Temple's bound by hand for the lowest S level of charges −3, −1, +12 with masses 2, 1, 18

Particles 1, 2 and 3 have charges −3, −1, +12 and masses 2, 1, 18, and move in continuous space. With ħ = 1,
H = p₁²/4 + p₂²/2 + p₃²/36 − 36/r₁ − 12/r₂ + 3/r₁₂,
where r₁ and r₂ are measured from particle 3 and p₃ = −p₁ − p₂.
The S sector has L = 0 and even parity. Its continuum starts at E∞ = −1166.4, the 1s energy of the pair (1, 3), whose reduced mass is 1.8. Enclose its lowest level E₁ with a single exponential, relative to the binding energy B = E∞ − E₁.

Bounds are rounded outwards (lower ones down, upper ones up). Gaps and the final percentages come from the printed numbers.

Removing the recoil. Particle 3's kinetic energy and a share of particle 1's attraction form a hydrogenic problem, so p₃²/36 − 3.6/r₁ ≥ −18 × 3.6²/2. That leaves an atom with a fixed centre:
H ≥ H′ = p₁²/4 + p₂²/2 − 32.4/r₁ − 12/r₂ + 3/r₁₂ − 116.64

The next level. Removing the positive term 3/r₁₂ lowers the first levels to −1238.4 (1s1s), −1184.4 (1s2s) and −1174.4 (1s3s). On 1s1s and 1s2s, r₁₂ has the matrix D ≈ [0.12776, −0.045995; −0.045995, 0.50070], and by Cauchy–Schwarz 1/r₁₂ is at least the operator that is D⁻¹ on them and 0 elsewhere (Bazley's projection). Adding 3D⁻¹ to their energies gives [−1214.1154, 2.2308; 2.2308, −1178.2035], with eigenvalues −1214.25 and −1178.07. 1s3s and the higher states stay put, so, rounding down, E₂ ≥ −1178.1. With no level in between, (H − E₁)(H + 1178.1) ≥ 0, which is Temple's E₁ ≥ ⟨H⟩ − σ²/(−1178.1 − ⟨H⟩) for a state with ⟨H⟩ < −1178.1 and variance σ².

An uncorrelated function. Take φ = exp(−64.8r₁ − 8.5r₂), with θᵢ the angle at particle i:
Hφ/φ ≈ −1204.5319 − 109/(36r₂) + 3/r₁₂ − 30.6 cos θ₃.
Here ⟨1/r₂⟩ = 8.5, ⟨1/r₁₂⟩ ≈ 8.28465 and ⟨cos θ₃⟩ = 0, so ⟨H⟩ ≈ −1204.5319 − 25.7361 + 24.8540 = −1205.414, which rounds up to −1205.41. Also ⟨1/r₁₂²⟩ ≈ 130.897, ⟨1/r₂²⟩ = 144.5, ⟨1/(r₂r₁₂)⟩ ≈ 120.337, ⟨cos² θ₃⟩ = 1/3 and ⟨cos θ₃/r₁₂⟩ ≈ 0.770328. The covariances of 1/r₂, 1/r₁₂ and cos θ₃ are
[72.250, 49.917, 0; 49.917, 62.262, 0.77033; 0, 0.77033, 0.33333].
Weighted by the coefficients in Hφ/φ, the diagonal gives 662.35 + 560.36 + 312.12 and the cross terms −1048.26, so σ² ≈ 486.6. Subtracting 486.6/27.31 gives −1223.23 ≤ E₁ ≤ −1205.41.

A correlated function. Take φ = exp(−64.8r₁ − 8.5r₂ − 0.3r₁₂):
Hφ/φ ≈ −1204.599 − 109/(36r₂) + 3.45/r₁₂ − 9.72 cos θ₁ − 2.55 cos θ₂ − 30.6 cos θ₃.
Here ⟨1/r₂⟩ ≈ 8.7919, ⟨1/r₁₂⟩ ≈ 8.5716, ⟨cos θ₁⟩ ≈ 0.12765, ⟨cos θ₂⟩ ≈ 0.97313 and ⟨cos θ₃⟩ ≈ 0.0045052, so ⟨H⟩ ≈ −1204.599 − 26.620 + 29.572 − 1.241 − 2.481 − 0.138 = −1205.507, which rounds up to −1205.50. The covariances of 1/r₂, 1/r₁₂, cos θ₁, cos θ₂ and cos θ₃ are
[77.032, 52.864, 0.81580, −0.44324, −0.0020520; 52.864, 66.623, −0.052848, −0.40289, 0.81580; 0.81580, −0.052848, 0.32950, −0.0062175, −0.31804; −0.44324, −0.40289, −0.0062175, 0.0082693, −0.0068401; −0.0020520, 0.81580, −0.31804, −0.0068401, 0.33346].
Weighted by the coefficients in Hφ/φ, the diagonal gives 706.2 + 793.0 + 31.1 + 0.05 + 312.2 and the cross terms −1415.8, so σ² ≈ 426.8. Subtracting 426.8/27.4 gives −1221.08 ≤ E₁ ≤ −1205.50.

For scale, a separate calculation with 111 Hylleraas terms gives −1205.6074 ≤ E₁ ≤ −1205.6031, whose upper end gives B ≈ 39.2. These are several choices of exp(−αr₁ − βr₂ + γr₁₂), some tuned on a coarse grid:
choice | α, β, γ | E₁ ≤ | σ² | E₁ ≥ | gap/B
hydrogenic | 64.8, 11.3684…, 0 | −1201.91 | 1192.7 | −1252.01 | 1.3
tuned for ⟨H⟩ at γ = 0 | 64.8, 8.5, 0 | −1205.41 | 486.6 | −1223.23 | 0.45
tuned for Temple at γ = 0 | 64.8, 8.5, 0 | −1205.41 | 486.6 | −1223.23 | 0.45
tuned for ⟨H⟩ | 64.8, 8.5, −0.35 | −1205.50 | 427.2 | −1221.10 | 0.40
tuned for Temple | 64.8, 8.5, −0.3 | −1205.50 | 426.8 | −1221.08 | 0.40
exact cusps | 64.8, 11.3684…, 2 | −1203.30 | 3580 | −1346 | 3.6

One more term, ψ = (1 + t f) exp(−64.8r₁ − 8.5r₂ − 0.3r₁₂), with t chosen for the lower bound:
f | t | E₁ ≤ | σ² | E₁ ≥ | gap/B
r₁₂² | −0.78 | −1205.46 | 386.2 | −1219.58 | 0.36
r₁r₂ cos θ₃ | 2 | −1205.54 | 353.2 | −1218.42 | 0.33
r₂² | 13 | −1200.69 | 324.3 | −1215.05 | 0.37
The table leaves out f = r₁₂, (r₁ − r₂)², r₁r₂, r₁, r₂ and (r₁₂ − r₂), each of which removes under 3% of the lower bound's error. For f = r₂², in Lehmann's form, E₁ ≥ −1178.1 + ‖(H + 1178.1)ψ‖²/⟨ψ|H + 1178.1|ψ⟩ ≈ −1178.1 − (1178 + 55.33t + 1.826t²)/(27.41 + 2.165t + 0.02457t²), which at t = 13 is at least −1215.05.

Measured from −1205.6031, that function's upper bound is 13% of B higher and its lower bound 24% lower, against 84% without repulsion. Bazley's small matrix itself gives E₁ ≥ −1214.3, which is 22% lower, and so beats every Temple bound from these one- and two-term functions.